Ground-state energy of a 1:2 mixture of point ions with Z = 3 and 4 in 3 dimensions

Classical point ions of the species P and Q, with charges Z = 3 and 4, fill space in the proportions 1:2. The pair energy is Z_i Z_j/r. A rigid background of charge density −1 neutralizes them, so a formula unit takes the volume 11. Bound E₀, the infimum of the energy per formula unit PQ₂ over all periodic arrangements, with any cell.

Bounds are rounded outwards (lower ones down, upper ones up). Gaps and other differences come from the printed bounds.

Spread each charge over a ball of radius a. That can only lower the repulsions, and the smeared system's field energy is nonnegative. Undoing the self-energy and the change in the background's attraction leaves −3Z²/(5a) − 2πZa²/5 per particle (Onsager, Lieb and Narnhofer). With one radius for all, the best volume is ΣZ²/ΣZ = 41/11, so a = 0.9618 and E₀ ≥ −38.365 (bounds use the unrounded a). It's better to let each cover just the background that it neutralizes, which gives −0.9Z²/a:
species | a | bound per particle | number
P | 0.89470 | −9.0534 | 1
Q | 0.98475 | −14.6231 | 2
The sum is E₀ ≥ −38.300.

Neutral crystals can coexist as thick slabs, and their energies add. The table gives Ewald energies per particle. It has the pure crystals and the best compounds tried (overall or for this composition), whose free parameters are tuned within a range.
formula | structure type | if unmixed | change | value, at most
P | bcc | – | – | −9.01236
Q | bcc | – | – | −14.55693
PQ | CsCl | −11.78465 | −0.00078 | −11.78543
PQ₂ | MoSi₂ (c/a = 3.13) | −12.70874 | −0.00019 | −12.70893
PQ₂ | AlB₂ (c/a = 0.59) | −12.70874 | 0.055 | −12.65333
PQ₂ | MgCu₂ | −12.70874 | 0.30 | −12.40908
P₂Q | MoSi₂ (c/a = 3.07) | −10.86055 | −0.00028 | −10.86083
P₃Q | BiF₃ | −10.39850 | 0.0074 | −10.39114
The lowest combination with the right composition is Q + PQ, with E ≤ −38.127. Here PQ is Pm-3m with a = 1.913, P at (0, 0, 0), Q at (1/2, 1/2, 1/2). This state is 0.173 above the better smearing bound. Overlaps account (from unrounded values) for 18.2% (P–Q) and 12.4% (Q–Q), and field energy for the rest.

More generally, replace each pair energy by a smooth h_ij(r) that is no larger. If the matrix of Fourier transforms ĥ_ij(k) is positive semidefinite, the sum of h over all pairs and self-pairs is a sum of squares over k, so keeping k = 0 alone gives E₀ ≥ [Σ n_i n_j ∫(h_ij − v_ij)/11 − Σ n_i h_ii(0)]/2, where n = 1, 2 and v_ij is the true pair energy. A semidefinite program takes h_ij as a Gaussian-smoothed pair energy plus a polynomial in r² times a Gaussian, and interval arithmetic verifies it. Its dual is the relaxed optimum, a set of neighbour shells (uncertified, and counted only above 0.02 neighbours) that no crystal need have. The uniform balls aren't among these functions, which is why a low degree can do worse. The table has the nearest shell of each kind of pair. Gaps are relative to the size of the upper bound.
method | P around P | Q around P | Q around Q | lower bound | gap | seconds (per Gaussian width)
one radius | – | – | – | −38.365 | 0.62% | –
own radii | – | – | – | −38.300 | 0.45% | –
degree 3 | 14.5 at 1.68 | 0.67 at 1.76 | 14.3 at 1.84 | −38.317 | 0.50% | 0.3
degree 7 | 5.72 at 1.65 | 7.05 at 1.73 | 10.4 at 1.82 | −38.238 | 0.29% | 0.4
degree 15 | 1.79 at 1.64 | 10.4 at 1.73 | 8.77 at 1.82 | −38.230 | 0.27% | 0.6
degree 25 | 1.46 at 1.64 | 10.7 at 1.73 | 8.63 at 1.82 | −38.230 | 0.27% | 1.5
So −38.230 ≤ E₀ ≤ −38.127. For comparison, Q has 8 Q around Q at 1.73; PQ has 6 P around P at 1.91, 8 Q around P at 1.66 and 6 Q around Q at 1.91.

Do the species mix? For one species with Z = 1 at density 1, the same method proves an energy ε of at least −1.44811 per particle. By scaling, a fully separated state, whatever its crystals, has E ≥ Σ n Z^(5/3) ε ≥ −38.229, and the pure crystals above give E ≤ −38.126. No trial state here is below −38.229, so the bounds only show that mixing saves at most 0.104 per formula unit.